Positive kernels for the spin-½ chain with XX couplings 1/r⁴ and short-range Ising bonds

Each site n ∈ ℤ has a spin Sₙ of length ½ (ħ = 1), and

H = Σₙ Σᵣ J(r) (SˣₙSˣₙ₊ᵣ + SʸₙSʸₙ₊ᵣ) + Σₙ [SᶻₙSᶻₙ₊₁],

with J(r) = 1/r⁴ for every r ≥ 1. Bound the ground-state energy per site, e, with no cut-off on the range.

Bounds are rounded outwards (lower ones down, upper ones up), and each term of a lower bound, such as the self-energy, is rounded down. Gaps and percentages come from the printed numbers.

For a block of ℓ adjacent spins with total spin T, let Q(ℓ) = (Tˣ)² + (Tʸ)² ≥ 0. Summed over positions, it holds each pair at distance r < ℓ with weight 2(ℓ − r), and each [(Sˣₙ)² + (Sʸₙ)²] with weight ℓ. Since J = 1, 1/16, 1/81, 1/256, 1/625, 1/1296, … is convex, the numbers a(ℓ) = [J(ℓ − 1) − 2J(ℓ) + J(ℓ + 1)]/2 are positive: a(4) ≈ 0.00307, a(5) ≈ 0.000739, a(6) ≈ 0.000237, a(7) ≈ 0.0000914, …. Per site, the sum of a(ℓ)Q(ℓ) over ℓ ≥ 4 is ½G(0) [(Sˣₙ)² + (Sʸₙ)²] + Σᵣ G(r) [SˣₙSˣₙ₊ᵣ + SʸₙSʸₙ₊ᵣ], where G equals J for r ≥ 3 and continues inwards along a straight line, G(2) = 431/20736, G(1) = 101/3456 and G(0) = 781/20736. G is called a positive kernel because this operator is nonnegative. Odd blocks have half-integer spin and Q ≥ 1/2, so it is even at least (1/2)[a(5) + a(7) + …] ≥ 0.0004.

Taking that operator out of H leaves J − G = 3355/3456 at r = 1 and 865/20736 at r = 2, the short-range terms, and the self-energy −(781/41472) [(Sˣₙ)² + (Sʸₙ)²] = −781/82944. Apart from that constant, this is the sum of the translates of

K = (3355/6912) (Sˣ₁Sˣ₂ + Sʸ₁Sʸ₂ + Sˣ₂Sˣ₃ + Sʸ₂Sʸ₃) + (865/20736) (Sˣ₁Sˣ₃ + Sʸ₁Sʸ₃) + (1/2) (Sᶻ₁Sᶻ₂ + Sᶻ₂Sᶻ₃),

and so at least K's lowest level per site. The sectors of K begin at −0.48354 for total Sᶻ = ±½ (3 states) and 0.25 for ±3/2 (1). So e ≥ −0.4836 − 0.0095 + 0.0004 = −0.4927.

A matrix-product state of bond dimension 24, with blocks of over 49 spins bounded piecewise by Cauchy–Schwarz, gives e ≤ −0.436. It has ⟨Q(4)⟩ = 0.52, ⟨Q(5)⟩ = 0.60, ⟨Q(6)⟩ = 0.58, ⟨Q(7)⟩ = 0.64 and ⟨Q(12)⟩ = 0.67. Its Σ a(ℓ)[⟨Q(ℓ)⟩ − min Q(ℓ)] over 4 ≤ ℓ ≤ 49 is 0.0019, which is 3% of the gap from −0.436 down to −0.4927.

Using only blocks with ℓ ≥ 6 gives G(0), …, G(4) ≈ 0.00574, 0.00491, 0.00409, 0.00326, 0.00243, so J − G ≈ 0.9951, 0.0584, 0.0091, 0.0015. Sharing each remaining term unevenly among its copies on five spins gives

K = 0.15 (Sˣ₁Sˣ₂ + Sʸ₁Sʸ₂) + 0.34755 (Sˣ₂Sˣ₃ + Sʸ₂Sʸ₃) + 0.34755 (Sˣ₃Sˣ₄ + Sʸ₃Sʸ₄) + 0.15 (Sˣ₄Sˣ₅ + Sʸ₄Sʸ₅) + 0.0584 (Sˣ₂Sˣ₄ + Sʸ₂Sʸ₄) + 0.00455 (Sˣ₁Sˣ₄ + Sʸ₁Sʸ₄) + 0.00455 (Sˣ₂Sˣ₅ + Sʸ₂Sʸ₅) + 0.0015 (Sˣ₁Sˣ₅ + Sʸ₁Sʸ₅) + 0.15 Sᶻ₁Sᶻ₂ + 0.35 Sᶻ₂Sᶻ₃ + 0.35 Sᶻ₃Sᶻ₄ + 0.15 Sᶻ₄Sᶻ₅.

The sectors of K begin at −0.4592 for total Sᶻ = ±½, −0.294 for ±3/2 and 0.25 for ±5/2. So e ≥ −0.4592 − 0.0015 (self-energy) − 0.0001 (rounding of the couplings) = −0.4608, leaving out the odd blocks' gain of about 0.00006.

Below, couplings that fit in a cluster are bounded by minimizing over density matrices with equal left and right marginals. The longer ones are each set to their least value, −0.5 J(r), or absorbed in a kernel that equals J at those distances. It is the straight line, or an optimized one that may hold any squares of weighted sums of 25 adjacent spins and reweight the odd blocks. A gap is the distance to −0.436 as a fraction of |e| ≈ 0.436.

spins | ΣJ beyond the cluster | bond by bond | gap | straight line | gap | optimized | gap | its time
3 | 0.020 | −0.500 | 15% | −0.4926 | 13% | −0.4925 | 13% | 0.1 s
4 | 0.0075 | −0.498 | 14% | −0.4926 | 13% | −0.4925 | 13% | 0.1 s
5 | 0.0036 | −0.462 | 6.0% | −0.4603 | 5.6% | −0.4603 | 5.6% | 0.1 s
6 | 0.0020 | −0.462 | 6.0% | −0.4603 | 5.6% | −0.4603 | 5.6% | 0.2 s
7 | 0.0012 | −0.451 | 3.4% | −0.450 | 3.2% | −0.450 | 3.2% | 0.4 s
8 | 0.00078 | −0.451 | 3.4% | −0.450 | 3.2% | −0.450 | 3.2% | 3 s

Altogether −0.450 ≤ e ≤ −0.436. The lower bound comes from the table's optimized entry for eight spins, by a separate certificate that is not printed. On eight spins the treatment of the far bonds hardly matters. The kernels there, and the uncertified means of SˣₙSˣₙ₊ᵣ + SʸₙSʸₙ₊ᵣ, are:

r | J | straight-line G | optimized G | mean with the optimized G | in the trial state
0 | – | 0.00098 | 0.00124 | – | –
1 | 1.0 | 0.00089 | 0.00116 | −0.300 | −0.291
2 | 0.063 | 0.00079 | 0.00107 | 0.122 | 0.113
3 | 0.012 | 0.00070 | 0.00095 | −0.118 | −0.092
4 | 0.0039 | 0.00061 | 0.00081 | 0.091 | 0.062
5 | 0.0016 | 0.00052 | 0.00066 | −0.118 | −0.055
6 | 0.00077 | 0.00043 | 0.00051 | 0.122 | 0.043
7 | 0.00042 | 0.00034 | 0.00038 | −0.300 | −0.039